Casimir bounds for Cu₄Fe₃ as a wheel of 6 with spokes to alternate sites

Sites 1, 3, 5, 7 are Cu²⁺ (s = 1/2); sites 2, 4, 6 are Fe³⁺ (s = 5/2). H = Σ J Sᵢ·Sⱼ over 9 bonds (model values, cm⁻¹):
J = 60 on 1–2, 1–6, 2–3, 3–4, 4–5, 5–6
J = 30 on 1–7, 3–7, 5–7
Bound E₀, the lowest of its 3456 energies, by splitting H into solvable pieces.

Bounds are rounded outwards (lower ones down, upper ones up). Gaps, the slack and its shares come from the printed numbers.

If H is a sum of pieces, E₀ is at least the sum of their lowest eigenvalues. S(A) sums the spins on the sites A, so S(A)² = Σ s(s+1) + 2Σ Sᵢ·Sⱼ. Two such spins of sizes a and b, coupled to c (written a ⊗ b → c), have S(A)·S(B) = [c(c+1) − a(a+1) − b(b+1)]/2. Images are under the 6 symmetries generated by (2 6)(3 5) and (1 3)(4 6).

Minimizing each bond, E₀ ≥ −6×60×(1/2)×(5/2 + 1) − 3×30×(1/2)×(1/2 + 1) = −697.5. That would need S₁·S(2,6,7) = −2×1.75 − 0.75 = −4.25, below its minimum −3.25.

A star is a site with some of its neighbours. A linear program shares the couplings among stars:
  30 S₁·S(2,6,7) ≥ −30×(1/2)×(11/2 + 1) = −97.5; likewise S₃·S(2,4,7) and S₅·S(4,6,7)
  30 S₁·S(2,6) ≥ −30×(1/2)×(5 + 1) = −90; likewise S₃·S(2,4) and S₅·S(4,6)
Pairs in several pieces get their full J: 2×30 = 60 on 1–2 (and pairs equivalent by symmetry). So E₀ ≥ −3×97.5 − 3×90 = −562.5. Bicliques such as S(1,3)·S(2,7) gain nothing.

Any state's mean energy bounds E₀ from above. A collinear state with 2, 4, 6, 7 down satisfies every bond and gives −6×75 − 3×7.5 = −472.5. In a coupled state Sᵢ acts as gᵢS(A) (projection theorem), with g = 1 at first. Joining A to B adds the energy K times the product S(A)·S(B), where K = Σ J gᵢgⱼ over the bonds between them:
  Align S(1,3) to 1: g = 1/2.
  Align S(4,6,7) to 11/2: g = 1/11 for s = 1/2 and 5/11 for s = 5/2.
  S(4,6,7) with S₅, 11/2 ⊗ 1/2 → 5: product (30 − 35.75 − 0.75)/2 = −3.25, K = 2×60×(5/11) + 30×(1/11) = 630/11, energy −4095/22; g scales by (35.75 − 3.25)/30 = 13/12 and −1/12.
  S₂ with S(4,5,6,7), 5/2 ⊗ 5 → 15/2: product (63.75 − 8.75 − 30)/2 = 12.5, K = 0, energy 0; g scales by (8.75 + 12.5)/63.75 = 1/3 and 2/3.
  S(1,3) with S(2,4,5,6,7), 1 ⊗ 15/2 → 13/2: product (48.75 − 2 − 63.75)/2 = −8.5, K = 2×60×(1/3)×(1/2) + 2×60×(65/198)×(1/2) + 2×30×(13/198)×(1/2) = 125/3, energy −2125/6.
So E₀ ≤ −4095/22 − 2125/6 = −17830/33, with S = 13/2.

method | certified E₀ | relative gap to −557.21
9 bonds | ≥ −697.50 | 25%
+ 19 stars | ≥ −562.50 | 0.95%
+ 3 bicliques | ≥ −562.50 | 0.95%
+ mixtures of S(A)², S(B)², S(A)·S(B) (<0.1 s) | ≥ −562.50 | 0.95%
SDP, ⟨O†O⟩ ≥ 0 for O linear in the spins (6 moments, <0.1 s) | ≥ −989.73 | 78%
SDP, O quadratic (38 moments, <0.1 s) | ≥ −557.58 | 0.066%
collinear | ≤ −472.50 | 15%
coupled | ≤ −540.30 | 3.0%
diagonalization (blocks ≤ 78, <0.1 s) | −557.22 to −557.21 | 0

Uncertified ⟨Sᵢ·Sⱼ⟩, averaged over images, in the ground state (coupled state in brackets): −1.48 (−1.43) on 1–2, −0.25 (−0.28) on 1–7. The last split's slack, −557.21 + 562.5 = 5.29, divides among its pieces by how far their means in that state (from unrounded correlations) exceed their minima:
piece | mean | minimum | share with images
30 S₁·S(2,6) | −89.064 | −90 | 53%
30 S₁·S(2,6,7) | −96.67 | −97.5 | 47%

Diagonalization finds S = 13/2 for the ground state. It puts other total spins, led by 11/2, above −515.08, so at least 42.13 cm⁻¹ higher.